Mean-field theory and entanglement in a compass model in a field on a star with four arms

Each site has a spin ½ with Pauli matrices X, Y, Z, and a string is a product of these. Is the lowest energy of a product of single-site states also a lower bound on the lowest eigenvalue E₀?
  (a) H = −2Z₁Z₂ − 2X₁X₃ − 2Y₁Y₄ − 2X₁X₅ − X₁ − X₂ − X₃ − X₄ − X₅
  (b) H = −3X₁X₂ − 3Y₁Y₃ − 3Z₁Z₄ − 3X₁X₅ − X₁ − X₂ − X₃ − X₄ − X₅

Bounds are rounded outwards (lower ones down, upper ones up). Percentages come from the rounded numbers as printed.

(a) Such a product, with Bloch vectors (xᵢ, yᵢ, zᵢ), has the energy E = −2z₁z₂ − 2x₁x₃ − 2y₁y₄ − 2x₁x₅ − x₁ − x₂ − x₃ − x₄ − x₅. Each vector has length at most 1, so with one Lagrange multiplier for each site,
  L = 5(x₁² + y₁² + z₁²) + (x₂² + z₂²) + 3x₃² + (x₄² + y₄²) + 3x₅² ≤ 13,
and completing the squares gives
  2E + L + 5 = (x₂ − 1)² + (x₄ − 1)² + (−2y₁ + y₄)² + y₁² + (−2z₁ + z₂)² + z₁² + (1/3)(−2x₁ + 3x₃ − 1)² + (1/3)(−2x₁ + 3x₅ − 1)² + (7/3)(x₁ − 1)².
So every product of single-site states, and every mixture of them, has E ≥ −(13 + 5)/2 = −9.

Now allow entanglement, and start from the state with X₁ = X₂ = X₃ = X₄ = X₅ = 1. With c = cos θ and s = sin θ, U = exp(iθG/2) has U†PU = cP + i·sPG if P anticommutes with G. Apply U in turn for
  G = Y₁Z₄, c₁ = 24/25, s₁ = −7/25
  G = Y₁Z₂, c₂ = 24/25, s₂ = 7/25
Only products of the fixed strings have nonzero means in the starting state, so ⟨Z₁Z₂⟩ = c₁s₂ = 168/625, ⟨X₁X₃⟩ = ⟨X₁X₅⟩ = ⟨X₁⟩ = c₁c₂ = 576/625, ⟨Y₁Y₄⟩ = −s₁ = 7/25, ⟨X₂⟩ = c₂ = 24/25, ⟨X₃⟩ = ⟨X₅⟩ = 1, ⟨X₄⟩ = c₁ = 24/25. This gives ⟨H⟩ = −2·(168/625) − 2·(576/625) − 2·(7/25) − 2·(576/625) − 576/625 − 24/25 − 1 − 24/25 − 1 = −9.6256. That is 7.0% deeper than the bound on products. So mean-field theory gives no lower bound, and every ground state is entangled.

On any set of mutually anticommuting strings P, Σ⟨P⟩² ≤ 1, because the operator Σ⟨P⟩P has the mean Σ⟨P⟩² and squares to that same number. These inequalities can be added with weights. The weighted sets
  1 × {Z₁Z₂, X₂}
  1 × {X₃}
  2 × {Z₁Z₂, X₁X₃, Y₁Y₄}
  1 × {Z₁Z₂, Y₁Y₄, X₁}
  1 × {Y₁Y₄, X₄}
  1 × {X₅}
  2 × {Z₁Z₂, Y₁Y₄, X₁X₅}
add up to 6⟨Z₁Z₂⟩² + 2⟨X₁X₃⟩² + 6⟨Y₁Y₄⟩² + 2⟨X₁X₅⟩² + ⟨X₁⟩² + ⟨X₂⟩² + ⟨X₃⟩² + ⟨X₄⟩² + ⟨X₅⟩² ≤ 9. By Cauchy–Schwarz, with each squared coupling divided by its coefficient in that sum,
  ⟨H⟩² ≤ 9·(4/6 + 4/2 + 4/6 + 4/2 + 1 + 1 + 1 + 1 + 1) = 93,
so all states have ⟨H⟩ ≥ −√93 ≥ −9.6437.

Hence −9.6437 ≤ E₀ ≤ −9.6256, a gap of 0.19% of the trial energy's depth below the spectrum's mean (at 0). Numerically (uncertified) E₀ ≈ −9.6332, so the lower bound has 58% of the slack.

(b) Here E = −3x₁x₂ − 3y₁y₃ − 3z₁z₄ − 3x₁x₅ − x₁ − x₂ − x₃ − x₄ − x₅. With
  L = 8(x₁² + y₁² + z₁²) + 4x₂² + 2(x₃² + y₃²) + 2(x₄² + z₄²) + 4x₅² ≤ 20,
we have
  2E + L + 23/7 = (1/2)(2x₃ − 1)² + (1/2)(2x₄ − 1)² + (1/2)(−3y₁ + 2y₃)² + (7/2)y₁² + (1/2)(−3z₁ + 2z₄)² + (7/2)z₁² + (1/4)(−3x₁ + 4x₂ − 1)² + (1/4)(−3x₁ + 4x₅ − 1)² + (1/14)(7x₁ − 5)².
So every product of single-site states has E ≥ −(20 + 23/7)/2 = −163/14 ≥ −11.6429.

Now allow entanglement, and take these blocks side by side (unnormalized, with Z = 1 on ↑):
  3|↑↑↑⟩ + 2|↑↑↓⟩ + 4|↑↓↑⟩ + 3|↑↓↓⟩ + 3|↓↑↑⟩ + 4|↓↑↓⟩ + 2|↓↓↑⟩ + 3|↓↓↓⟩ on sites 1, 3 and 4, with ⟨X₁⟩ = 17/19, ⟨X₃⟩ = ⟨X₄⟩ = 18/19, ⟨Y₁Y₃⟩ = ⟨Z₁Z₄⟩ = 6/19
  |↑⟩ + |↓⟩ on site 2, with ⟨X₂⟩ = 1
  |↑⟩ + |↓⟩ on site 5, with ⟨X₅⟩ = 1
A term's mean is the product of its parts' means in the blocks. This gives ⟨H⟩ = −3·(17/19) − 3·(6/19) − 3·(6/19) − 3·(17/19) − 17/19 − 1 − 18/19 − 18/19 − 1 = −229/19 ≤ −12.0526. That is 3.5% deeper than the bound on products, so the ground state is entangled.

The weighted sets
  1 × {X₂}
  1 × {Y₁Y₃, X₃}
  3 × {X₁X₂, Y₁Y₃, Z₁Z₄}
  1 × {Y₁Y₃, Z₁Z₄, X₁}
  1 × {Z₁Z₄, X₄}
  1 × {X₅}
  3 × {Y₁Y₃, Z₁Z₄, X₁X₅}
add up to 3⟨X₁X₂⟩² + 8⟨Y₁Y₃⟩² + 8⟨Z₁Z₄⟩² + 3⟨X₁X₅⟩² + ⟨X₁⟩² + ⟨X₂⟩² + ⟨X₃⟩² + ⟨X₄⟩² + ⟨X₅⟩² ≤ 11. By Cauchy–Schwarz,
  ⟨H⟩² ≤ 11·(9/3 + 9/8 + 9/8 + 9/3 + 1 + 1 + 1 + 1 + 1) = 583/4,
so all states have ⟨H⟩ ≥ −√583/2 ≥ −12.0727.

Hence −12.0727 ≤ E₀ ≤ −12.0526, a gap of 0.17% of the trial energy's depth below the spectrum's mean (at 0). Numerically E₀ ≈ −12.0554, so the lower bound has 86% of the slack.